Second-order bounds on the spatial extent of HSOH

HSOH is a chain H–S–O–H′ with dihedral angle τ (0° is cis), with z pointing from S to O and H in the yz plane on the +y side. It has S–H = 1.36 Å, S–O = 1.69 Å, O–H′ = 0.97 Å, ∠HSO = 99°, ∠H′OS = 107° and τ = 92°. Ĥ is the Coulomb Hamiltonian of 10 electrons (16 more are frozen) in 8 orbitals: 9a² 10a² 11a² 12a² 13a² of Hartree–Fock (RHF) in cc-pVDZ, and the 3 virtual combinations closest to the STO-3G space. Its rounded integrals define a finite-basis problem, not the continuum one. Energies are in Eh, with totals counted from E(RHF) = −473.520 Eh. The Fock levels are 9a −0.687 (60% on O), 10a −0.608 (53% on O), 11a −0.555 (72% on O), 12a −0.460 (43% on O), 13a −0.373 (91% on S), 14a 0.301 (63% on S), 15a 0.399 and 16a 0.556 (60% on H′). Percentages are uncertified weights of orbitals on atoms and, below, of vectors in excitations i → a of the RHF determinant (only the largest are listed).

ψ is the lowest of 1176 ¹A states (in C₁), and A is the spatial extent, Σr² over the 10 active electrons, about the centre of nuclear charge (in a₀²). Operators are projected on these states. Enclose ⟨A⟩ in ψ with a width quadratic in the error of the trial states φ: configuration interaction truncated by excitation rank. A sharp floor under the second level may be used. Bounds are rounded outwards. Widths are taken from the printed bounds; other table entries, intermediate steps and diagnostics use unrounded values.

As exceptions, shares of the width and ratios quoted in the text come from the printed numbers. The bound s on the sine of φ's angle to ψ is rounded up.

The one-electron matrix of A has the rounded eigenvalues 4.18, 4.87, 5.78, 6.39, 6.49, 7.05, 10.6, 12.34. Filling the unrounded ones from either end with 5 pairs gives A₋ = 55.4 ≤ A ≤ A₊ = 85.8. The second ¹A level (94% 13a → 14a), rounded down, is β = 0.254. A verified Cholesky factorization of Ĥ − β plus a rank-one term proves that only ψ lies below it (this step needs the whole matrix, and is not timed below). Let E and a be the means in φ, r = (Ĥ − E)φ, σ = ‖r‖ and f = (A − a)φ. By Temple and Eckart, the sine of φ's angle to ψ is at most s = σ/√(σ² + (β − E)²).

For x ⊥ φ, subtracting [Ĥ, |x⟩⟨φ| − |φ⟩⟨x|] from A leaves ⟨A⟩ unchanged since ψ is an eigenstate (the hypervirial theorem). In φ, the mean becomes a′ = a − 2⟨r, x⟩ and the spread ρ = ‖f − Kx‖, where K is Ĥ − E projected off φ. Splitting ψ along and across φ then puts ⟨A⟩ between a′ ∓ 2sρ + s²(A∓ − a′ ∓ 2σ‖x‖), and solving Kx ≈ f removes the term linear in s.

CISDTQ has E = −0.0456 and σ = 0.006191, so s = 0.006191/√(0.006191² + 0.2996²) ≈ 0.0207. It has a = 68.5697, ‖f‖ = 5.131 and ⟨r, f⟩ = −1.28×10⁻⁵. On f, K has mean 0.79368 and root mean square 0.80940, so the best multiple is x = (0.79368/0.80940²) f = 1.21 f, with ρ = 5.131×√(1 − (0.79368/0.80940)²) ≈ 1.01. With x minimizing ρ among m vectors f, Kf, …:
m | ms | ρ | ‖x‖ | a′ | 2sρ | lower | upper
0 | – | 5.13 | 0 | 68.5697 | 0.212 | 68.35 | 68.79
1 | 3 | 1.01 | 6.22 | 68.5697 | 0.0416 | 68.522 | 68.619
2 | 8 | 0.377 | 6.70 | 68.5700 | 0.0156 | 68.548 | 68.593
4 | 14 | 0.143 | 6.82 | 68.5698 | 0.00590 | 68.558 | 68.584
8 | 19 | 0.0184 | 6.86 | 68.5698 | 0.000761 | 68.563 | 68.579
16 | 28 | 0.000250 | 6.86 | 68.5698 | 1.03×10⁻⁵ | 68.564 | 68.578

At m = 8 the bounds are 68.5698 − 0.000761 − 0.000427×(13.17 + 0.085) and 68.5698 + 0.000761 + 0.000427×(17.23 + 0.085). The two terms in ρ are then 9.5% of the width, against 96% at m = 0. The last x is 28% 9a → 16a, 26% 12a → 15a and 15% 10a → 15a, and its largest contributions to a′ − a are 8.6×10⁻⁵ (9a² 10a 11a² → 14a² 15a 16a²), 3.9×10⁻⁵ (9a² 10a² 11a → 14a² 15a 16a²) and −3.6×10⁻⁵ (9a² 11a² 12a → 14a² 15a 16a²).

Diagonalization gives 68.5699, from which these errors are counted. Each row uses the first m within 15% of its best width, and the last column divides its width by 0.115, the distance from RHF's 68.455 to the uncertified true 68.570 (A₋ or A₊ marks a bound no better than that):
φ | dimension | σ | s | error of a | of the last a′ | width at m = 0 | m used | lower | upper | relative width
RHF | 1 | 0.252 | 0.705 | −0.11 | 0.043 | 30 | 2 | 59 | 81 | 190
CISD | 136 | 0.0547 | 0.181 | −0.013 | 0.00012 | 4.8 | 4 | 68.0 | 69.3 | 11
CISDT | 466 | 0.0482 | 0.160 | −0.0054 | −0.00022 | 4.2 | 4 | 68.16 | 69.08 | 8.0
CISDTQ | 901 | 0.00619 | 0.0207 | −0.00016 | −7.9×10⁻⁶ | 0.44 | 8 | 68.563 | 68.579 | 0.14
CISDTQ5 | 1126 | 0.00405 | 0.0136 | −4.7×10⁻⁵ | −3.7×10⁻⁶ | 0.30 | 16 | 68.5674 | 68.5731 | 0.050

From CISD to CISDTQ5, s falls 13-fold, the plain width 16-fold and the corrected one 230-fold. The RHF value, 68.45506, is first excluded by CISDTQ, and CISDTQ5 proves that correlation in this space raises ⟨A⟩ by 0.1123 to 0.1181 a₀². Of the uncertified shift, 0.115, changes of occupation (chiefly 9a −0.018, 11a −0.018, 12a −0.017, 14a +0.032 and 15a +0.022) supply 0.018. The other 0.097 is off-diagonal, A_pq times the density matrix, with its largest terms from 12a–15a (2×1.83×0.0300 ≈ 0.11), 10a–14a (2×0.778×(−0.0280) ≈ −0.044) and 9a–16a (2×2.51×0.00779 ≈ 0.039).

Changing S–H from 1.36 Å, with new orbitals, CISDTQ5 gives:
S–H | RHF | range | s | m | ρ | a′ | lower | upper
1.20 Å | 66.87 | [55, 82.9] | 0.011 | 16 | 0.00026 | 66.9375 | 66.9360 | 66.9394
1.60 Å | 71.44 | [55.8, 90.8] | 0.020 | 8 | 0.019 | 71.626 | 71.618 | 71.635
1.80 Å | 74.34 | [56.2, 95.5] | 0.033 | 8 | 0.034 | 74.548 | 74.526 | 74.574
2.20 Å | 81.05 | [57, 106.3] | 0.081 | 8 | 0.071 | 81.06 | 80.89 | 81.24

So ⟨A⟩ rises at each step from 1.20 Å to 2.20 Å.